Valence bonds for a Heisenberg magnet on a graph of six sites and nine bonds

Site i has spin sᵢ and spin vector Sᵢ (ħ = 1). Enclose the lowest level E₀ of total spin 0, for
  (a) H = 2S₁·S₂ + 2S₁·S₃ + 3S₂·S₄ + 2S₂·S₅ + 2S₃·S₄ + 3S₃·S₅ + 2S₄·S₅ + 4S₄·S₆ + 4S₅·S₆, with all spins 1/2
  (b) H = 4S₁·S₂ + 4S₁·S₃ + S₂·S₄ + S₂·S₅ + S₃·S₄ + S₃·S₅ + 4S₄·S₅ + 3S₄·S₆ + 3S₅·S₆, with all spins 1/2
  (c) H = S₁·S₂ + S₁·S₃ + 5S₂·S₄ + 5S₂·S₅ + 5S₃·S₄ + 5S₃·S₅ + 4S₄·S₅ + S₄·S₆ + S₅·S₆, with all spins 1/2
  (d) H = S₁·S₂ + S₁·S₃ + 3S₂·S₄ + S₂·S₅ + S₃·S₄ + 3S₃·S₅ + 3S₄·S₅ + 2S₄·S₆ + 2S₅·S₆, with all spins 1/2

Bounds, including those on percentages, are rounded outwards (lower ones down, upper ones up). Percentages come from the rounded numbers as printed.

(a) Let (i j) be the singlet ↑ᵢ↓ⱼ − ↓ᵢ↑ⱼ. A basis is a = (1 2)(3 4)(5 6), b = (1 6)(2 3)(4 5), c = (1 2)(3 6)(4 5), d = (1 4)(2 3)(5 6), e = (1 6)(2 5)(3 4). The operator Tᵢⱼ = ½ − 2Sᵢ·Sⱼ is 1 minus the swap, and crossed bonds reduce by (1 3)(2 4) = (1 2)(3 4) + (1 4)(2 3). It turns a, b, c, d, e into
  T₁₂: 2a, −c, 2c, −a, −a
  T₁₃: a + d, b + c, b + c, a + d, −a − b − c − d
  T₂₄: a + d, b + e, −a − b − d − e, a + d, b + e
  T₂₅: −e, −e, a + b + c + d + e, a + b + c + d + e, 2e
  T₃₄: 2a, −e, −a, −a, 2e
  T₃₅: a + c, b + e, a + c, −a − b − c − e, b + e
  T₄₅: −c, 2b, 2c, −b, −b
  T₄₆: a + c, b + d, a + c, b + d, −a − b − c − d
  T₅₆: 2a, −d, −a, 2d, −a
Here H = 6 + K/2 with K = −2T₁₂ − 2T₁₃ − 3T₂₄ − 2T₂₅ − 2T₃₄ − 3T₃₅ − 2T₄₅ − 4T₄₆ − 4T₅₆, and
  Ka = −28a − 5c − 5d + 2e
  Kb = −16b − 2e
  Kc = −b − 19c + d + e
  Kd = −b + c − 19d + e
  Ke = 12a + 2b + 6c + 6d − 14e

The characteristic polynomial is x⁵ + 96x⁴ + 3596x³ + 65880x² + 591312x + 2082240 = (x + 18)(x + 20)(x³ + 58x² + 1032x + 5784). At x = −30.1 − u, x³ + 58x² + 1032x + 5784 is −(u³ + 32.3u² + 258.43u + 1.521), which has no zero for u ≥ 0, and at x = −30.09 it has the other sign, about 1.06. The factor x + 20 vanishes at −20 and x + 18 vanishes at −18. So the lowest root lies between −30.1 and −30.09. Hence −9.05 ≤ E₀ ≤ −9.045. The best single pairing, (1 2)(3 5)(4 6), has −27/4, so resonance supplies between 25% and 26% of E₀.

(b) Here H = 11/2 + K/2 with K = −4T₁₂ − 4T₁₃ − T₂₄ − T₂₅ − T₃₄ − T₃₅ − 4T₄₅ − 3T₄₆ − 3T₅₆, and
  Ka = −25a − 5d + e
  Kb = −17b
  Kc = −4b − 25c
  Kd = b − 15d
  Ke = 14a + 9b + 7c + 7d − 6e

The characteristic polynomial is x⁵ + 88x⁴ + 2958x³ + 46832x² + 341105x + 867000 = (x + 15)(x + 17)(x + 25)(x² + 31x + 136). The lowest root is −31/2 − √417/2 ≈ −25.7103. Hence E₀ = −9/4 − √417/4 ≈ −7.3551. The best single pairing, (1 3)(2 4)(5 6), has −6, so resonance supplies about 18% of E₀.

(c) Here H = 7 + K/2 with K = −T₁₂ − T₁₃ − 5T₂₄ − 5T₂₅ − 5T₃₄ − 5T₃₅ − 4T₄₅ − T₄₆ − T₅₆, and
  Ka = −26a − 2c − 6d + 5e
  Kb = −20b
  Kc = −b − 22c
  Kd = 3b − 14d
  Ke = 4a − 4b + 2c + 2d − 30e

The characteristic polynomial is x⁵ + 112x⁴ + 4924x³ + 106288x² + 1126240x + 4681600 = (x + 14)(x + 20)(x + 22)(x² + 56x + 760). The lowest root is −28 − 2√6 ≈ −32.8990. Hence E₀ = −7 − √6 ≈ −9.4495. The best single pairing, (1 6)(2 5)(3 4), has −15/2, so resonance supplies about 21% of E₀.

(d) Here H = 17/4 + K/2 with K = −T₁₂ − T₁₃ − 3T₂₄ − T₂₅ − T₃₄ − 3T₃₅ − 3T₄₅ − 2T₄₆ − 2T₅₆, and
  Ka = −17a − 2c − 4d + e
  Kb = −15b − 4e
  Kc = b − 15c + 2d + 2e
  Kd = 3b + 2c − 11d + 2e
  Ke = 6a + 3c + 3d − 10e

The characteristic polynomial is x⁵ + 68x⁴ + 1810x³ + 23572x² + 150205x + 374808 = (x² + 26x + 161)(x³ + 42x² + 557x + 2328). At x = −19.84 − u, x³ + 42x² + 557x + 2328 is −(u³ + 17.52u² + 71.3168u + 0.136…), and at x = −19.83 it is about 0.57. The factor x² + 26x + 161 first vanishes at −13 − 2√2 ≈ −15.83. So the lowest root lies between −19.84 and −19.83. Hence −5.67 ≤ E₀ ≤ −5.665. The best single pairing, (1 2)(3 5)(4 6), has −9/2, so resonance supplies between 20% and 21% of E₀.